Quantum free energy of two quartic wells joined by a spring at T = 1/3

With ħ and Boltzmann's constant 1, H = (p_x² + p_y²)/2 + V on the whole plane, and V = (1/2)(x − y)² + (1/2)x⁴ + (1/4)y⁴. Bound F = −T ln Z, where Z = tr e^(−H/T).

Bounds are rounded outwards (lower ones down, upper ones up), and the gaps between them come from the printed numbers, unless stated otherwise.

Expanded, V = (1/2)x⁴ + (1/4)y⁴ + (1/2)x² − xy + (1/2)y².

Take a Gaussian state centred at 0 with covariances [5/16, 1/16; 1/16, 3/8] in position and [13/15, −2/15; −2/15, 11/15] in momentum. By Wick, ⟨x⁴⟩ = 75/256, ⟨y⁴⟩ = 27/64, ⟨x²⟩ = 5/16, ⟨xy⟩ = 1/16 and ⟨y²⟩ = 3/8, so ⟨H⟩ = 4/5 + 75/512 + 27/256 + 5/32 − 1/16 + 3/16 = 3413/2560. The covariances' product has eigenvalues (n + ½)² = (127 − √5)/480, (127 + √5)/480, and those Bose occupations give the entropy S = Σ[(n + 1)ln(n + 1) − n ln n] ≈ 0.1493. Any state has ⟨H⟩ − TS ≥ F (Gibbs–Bogoliubov), so F ≤ 1.2835.

Oscillator states |n,m⟩ of frequencies 7/4 and 3/2 have ⟨H⟩ = (12/49)n² + (1/6)m² + (551/392)n + (5/4)m + 1041/784, whose lowest values are 1.328, 2.744, 2.978, 4.395, 4.494, 5.119. By Peierls's inequality their Boltzmann factors sum to at most Z, so all those with n, m ≤ 17 together give F ≤ 1.3208.

From below, V = x² − xy + (3/4)y² − 3/16 + P with P = (1/2)(x² − 1/2)² + (1/4)(y² − 1/2)² ≥ 0. Dropping P lowers every level, and leaves a harmonic well with floor −3/16, Hessian [2, −1; −1, 3/2] and ω² = (7 − √17)/4, (7 + √17)/4. The floor plus Σ T ln(2 sinh(ω/2T)), about −0.1875 + 0.3968 + 0.8315, gives F ≥ 1.0408.

Golden–Thompson, tr e^(A+B) ≤ tr e^A e^B, puts F above its classical value: Z ≤ (T/2π) ∫e^(−V/T). The first factor is 0.053052, and interval arithmetic puts the integral at most 1.79295, so F ≥ 0.7842.

Jensen's inequality for paths about their centroid (Feynman–Hibbs) smears V with variance 1/(12T) = 1/4 into (1/2)x⁴ + (1/4)y⁴ + (5/4)x² − xy + (7/8)y² + 25/64. The same formula then bounds Z from below, with an integral of at least 0.29737, so F ≤ 1.3831.

Another split, picked for its gap in a larger basis, is V = (5/2)x² − xy + (7/4)y² − 57/16 + P with P = (1/2)(x² − 2)² + (1/4)(y² − 5/2)². Now keep P, and let Π project on the harmonic well's states of few quanta. The levels of ΠHΠ bound F from above. Replacing P by the smaller PΠ(ΠPΠ)⁻¹ΠP (Bazley–Fox) bounds it from below, and changes only finitely many harmonic levels, so the rest sum exactly. Gaps are relative to the estimated mean energy above V's minimum, Δ ≈ 1.32.
quanta | states | F ≥ | F ≤ | gap/Δ | time
1 | 3 | 1.105 | 1.364 | 20% | <0.01 s
2 | 6 | 1.262 | 1.275 | 0.98% | <0.01 s
4 | 15 | 1.2676 | 1.2687 | 0.083% | <0.01 s
6 | 28 | 1.267887 | 1.267970 | 0.0063% | 0.01 s
8 | 45 | 1.2679031 | 1.2679118 | 0.00066% | 0.02 s
12 | 91 | 1.2679050 | 1.2679052 | 1.5×10⁻⁵% | 0.03 s
With 15 states the first levels lie in [1.2797, 1.2804], [2.42, 2.44], [3.12, 3.15], [3.78, 3.82], [4.54, 4.59], [5.15, 5.19]. With the first split, 45 states would leave an unrounded gap of 0.029% of Δ.

These are the bounds on F over a range of temperatures, with each simple method's parameters chosen anew.
T | harmonic: F ≥ | classical: F ≥ | 91 states | Gaussian: F ≤ | Peierls: F ≤ | Hibbs: F ≤
2/3 | 0.805 | 0.798 | [1.116, 1.117] | 1.145 | 1.192 | 1.141
1/3 | 1.040 | 0.784 | [1.267, 1.268] | 1.284 | 1.321 | 1.384
1/6 | 1.070 | 0.586 | [1.279, 1.280] | 1.292 | 1.327 | 1.850
1/12 | 1.072 | 0.391 | [1.279, 1.280] | 1.292 | 1.327 | 3.803